Two charged anyons with statistics parameter 1/3 in a trap, between two solvable couplings

Two anyons in a plane gain the phase exp(iπα), α = 1/3, on exchange, and their wavefunction vanishes at contact. They have H = ½(p₁² + p₂² + r₁² + r₂²) + V in oscillator units, with V = 8/r at distance r. E is the lowest level with relative angular momentum α and an unexcited centre of mass.

Bounds are rounded outwards (lower ones down, upper ones up), and λ's fraction of the way between the solvable couplings is rounded down. Relative errors come from the printed numbers.

Write the state as f(r) times the free r^(1/3) exp(−r²/4). On f, H = 7/3 + K + V, and means ⟨…⟩ have the weight r^(5/3) exp(−r²/2). Here Krᵏ = k rᵏ − k(k + 2/3) rᵏ⁻². With V = λ/r and ε = E − 7/3, f = Σcₖrᵏ needs k(k + 2/3)cₖ = λcₖ₋₁ + (k − 2 − ε)cₖ₋₂, with c₀ = 1.

To end at degree 4 the series needs ε = 4, and then c₁ = (3/5)λ, c₂ = −3/4 + (9/80)λ², c₃ = −(51/220)λ + (9/880)λ³, c₄ = 9/112 − (603/24640)λ² + (27/49280)λ⁴ and c₅ = (5769/523600)λ − (513/418880)λ³ + (81/4188800)λ⁵. The largest zero of c₅, λ² = 95/3 + √433, λ ≈ 7.24399, gives the nodeless ground state f ≈ 1 + 4.346r + 5.153r² + 2.208r³ + 0.3049r⁴.

To end at degree 5 the series needs ε = 5, and then c₁ = (3/5)λ, c₂ = −15/16 + (9/80)λ², c₃ = −(267/880)λ + (9/880)λ³, c₄ = 135/896 − (423/12320)λ² + (27/49280)λ⁴, c₅ = (111987/4188800)λ − (81/41888)λ³ + (81/4188800)λ⁵ and c₆ = −27/7168 + (255807/167552000)λ² − (27/435200)λ⁴ + (81/167552000)λ⁶. The largest zero of c₆, λ ≈ 9.81920, gives likewise f ≈ 1 + 5.892r + 9.909r² + 6.703r³ + 1.934r⁴ + 0.1969r⁵.

ε(λ) is concave, being a minimum of linear functions, and λ = 8 lies at least 0.29357 of the way from 7.24399 to 9.81920, so ε ≥ 4 + 0.29357 ≥ 4.293. The two exact states, used as trial states, give the tangents 4 + 0.75601 × 0.40917 ≤ 4.3094 and 5 − 1.8192 × 0.37006 ≤ 4.3268, whose slopes are their means of 1/r. The chord can be rescaled. Give the first problem 0.72 of the relative kinetic energy and 0.646 of the trap, and the second the rest. They use 7.24399(0.72³ × 0.646)^¼ + 9.81920(0.28³ × 0.354)^¼ ≈ 7.9915 of λ, so ε ≥ (16/3)√(0.72 × 0.646) + (19/3)√(0.28 × 0.354) − 4/3 ≥ 4.2979.

At λ = 8 itself, take ε = 4.288, the best from a scan, and stop at degree 5, working with exact coefficients and rounding only for display:
f ≈ 1 + 4.8r + 6.396r² + 3.2169r³ + 0.59469r⁴ + 0.021678r⁵
(K + V − 4.288)f ≈ 0.002153r⁴ + 0.01543r⁵.
Both are positive, so Barta gives ε ≥ 4.288.
With 4.377 and degree 4:
f ≈ 1 + 4.8r + 6.3793r² + 3.1659r³ + 0.54448r⁴
(K + V − 4.377)f ≈ −0.003627r³ − 0.2053r⁴.
Their signs differ everywhere, so the mean energy is lower and ε ≤ 4.377.

⟨Krᵏ⟩ = 0 and ⟨r⟩ = μ = √2 Γ(11/6)/Γ(4/3) ≈ 1.489719 give ⟨r²⟩ = 8/3, ⟨r³⟩ = (11/3)μ, ⟨r⁴⟩ = 112/9, ⟨r⁵⟩ = (187/9)μ, ⟨r⁶⟩ = 2240/27, ⟨r⁷⟩ = (4301/27)μ and ⟨r⁸⟩ = 58240/81, and so on. So Barta's unrounded f has ⟨f²⟩ ≈ 5739.4, mean 4.288 + 0.01629686 and variance 7.990×10⁻⁵. The series ends at degree 6 with one change of sign at λ ≈ 7.790, where the second level is therefore at least 6, and it rises with λ, so Temple subtracts 7.990×10⁻⁵/(6 − 4.30429686).

Against the estimate ε ≈ 4.30425196 from 14 powers:
method | ε | relative error
chord | ≥ 4.293 | 0.26%
rescaled chord | ≥ 4.2979 | 0.15%
series of degree 5 | ≥ 4.288 | 0.38%
Temple | ≥ 4.3042497 | 5.3×10⁻⁵%
better tangent | ≤ 4.3094 | 0.12%
series of degree 4 | ≤ 4.377 | 1.7%
mean of Barta's f | ≤ 4.304297 | 0.0010%
Hence 6.6375830 ≤ E ≤ 6.637631.